Bounds on the spread of a π₁ hole in 1,2-oxaborine

1,2-Oxaborine, C₄H₅BO, is the planar ring O–BH–CH–CH–CH–CH, numbered 1 to 6 in that order. The ring atoms lie on a circle in the yz plane, with z pointing from its centre to O1 and numbers increasing from +z towards +y, and outside bonds are radial. It has O1–B2 = 1.39, B2–C3 = 1.53, C3–C4 = 1.38, C4–C5 = 1.43, C5–C6 = 1.37, C6–O1 = 1.33, B–H = 1.19 and C–H = 1.09 Å. Ĥ is the Coulomb Hamiltonian of 6 π electrons (36 more are frozen) in 6 orbitals: π₁² π₂² π₃² of Hartree–Fock (RHF) in cc-pVDZ, and the 3 virtual π combinations closest to the STO-3G space. Its rounded integrals define a finite-basis problem, not the continuum one. Energies are in eV, with totals counted from E(RHF) = −253.974 Eh. The Fock levels are π₁ −16.50 (66% on O1), π₂ −11.54 (36% on C4), π₃ −8.66 (32% on C3), π₄ 5.01 (30% on C4), π₅ 7.16 (41% on B2) and π₆ 11.71 (25% on C3). Percentages are uncertified weights of orbitals on atoms and, below, of vectors in excitations i → a of the RHF determinant (only the largest are listed).

ψ is the lowest of 175 ¹A′ states (in Cs). An electron is suddenly removed from π₁. Bound the probability F(t) that the ion is left less than t above ψ, from k Lanczos steps on the normalized hole state. Their diagonal and off-diagonal elements a_k and b_k are fixed by its first 2k energy moments (ψ comes from an untimed, verified diagonalization). Bounds are rounded outwards. Widths are taken from the printed bounds; other table entries, intermediate steps and diagnostics use unrounded values.

The π₁ spin orbital has occupation 0.9919, and its hole spreads over 210 ²A″ states with mean a₁ = 16.694, against Koopmans' 16.50. The variance, b₁² = 4.506², is 23% π₁ π₂ → π₄, 22% π₁² → π₄ and 9.5% π₁ π₃ → π₄. By Cantelli, F(9) ≤ 4.506²/(4.506² + 7.694²) ≈ 0.256 and F(33) ≥ 16.306²/(4.506² + 16.306²) ≈ 0.929.

With a₂ = 32.173 and b₂ = 7.939, the orthonormal polynomials at t = 21 are p₁ = 4.306/4.506 = 0.9556 and p₂ = (−11.173×0.9556 − 4.506)/7.939 = −1.9124. So a line at 21 can hold at most 1/(1 + 0.9556² + 1.9124²) ≈ 0.180. It does so when the Lanczos matrix is extended to 3×3 with the diagonal element 21 − 7.939×0.9556/(−1.9124) ≈ 25.0, which gives the rounded weights 0.7888 at 14.9, 0.1795 at 21 and 0.0316 at 38. By the Chebyshev–Markov–Stieltjes inequalities, its weight below t, without and with that line, encloses the true one: F(21) is in [0.788, 0.969]. No gap is needed.

The chain goes on with (a, b) = (32.2, 11.9), (39.6, 12.7), …, and 32 steps take 2 ms. The table bounds F(t), and its last row the most that any cell of a fine partition of the energy axis can hold:
t | k = 1 | k = 2 | k = 4 | k = 8 | k = 16 | k = 32
9 | [0, 0.256] | [0, 0.043] | [0, 0.004] | [0, 0.001] | [0, 0.001] | [0, 0.001]
13 | [0, 0.599] | [0, 0.273] | [0, 0.085] | [0, 0.058] | [0, 0.019] | [0.001, 0.002]
15 | [0, 0.877] | [0, 0.833] | [0, 0.825] | [0.007, 0.789] | [0.061, 0.709] | [0.382, 0.383]
17 | [0.004, 1] | [0.287, 0.959] | [0.573, 0.918] | [0.635, 0.901] | [0.711, 0.880] | [0.833, 0.837]
19 | [0.207, 1] | [0.657, 0.964] | [0.750, 0.943] | [0.791, 0.925] | [0.838, 0.902] | [0.855, 0.886]
21 | [0.477, 1] | [0.788, 0.969] | [0.814, 0.960] | [0.844, 0.947] | [0.869, 0.932] | [0.892, 0.910]
25 | [0.772, 1] | [0.873, 0.981] | [0.895, 0.972] | [0.911, 0.966] | [0.923, 0.958] | [0.932, 0.946]
33 | [0.929, 1] | [0.929, 1] | [0.949, 0.995] | [0.957, 0.988] | [0.965, 0.973] | [0.967, 0.969]
any one line | ≤ 1 | ≤ 0.95 | ≤ 0.87 | ≤ 0.81 | ≤ 0.65 | ≤ 0.46

Diagonalization (uncertified) finds the main lines 0.38 at 14.43 (42% π₃² → π₄), 0.45 at 15.74 (42% π₁ hole), 0.026 at 17.92 (56% π₂ π₃ → π₄) and 0.021 at 19.50 (39% π₂ π₃ → π₅). At k = 32, the moments prove that no state of the ion holds half of the π₁ hole, so the orbital picture fails for it.

For each hole, the same bounds on F at a window's two ends bound the weight in it:
hole | occupation | a₁ | b₁ | k | heaviest Ritz line | window | weight in it
π₁ | 0.992 | 16.69 | 4.51 | 32 | 0.451 at 15.74 | 14 to 18 | [0.833, 0.863]
π₂ | 0.975 | 12.05 | 3.09 | 32 | 0.902 at 11.21 | 9 to 13 | [0.902, 0.903]
π₃ | 0.962 | 9.39 | 2.43 | 32 | 0.958 at 8.93 | 7 to 11 | [0.958, 0.959]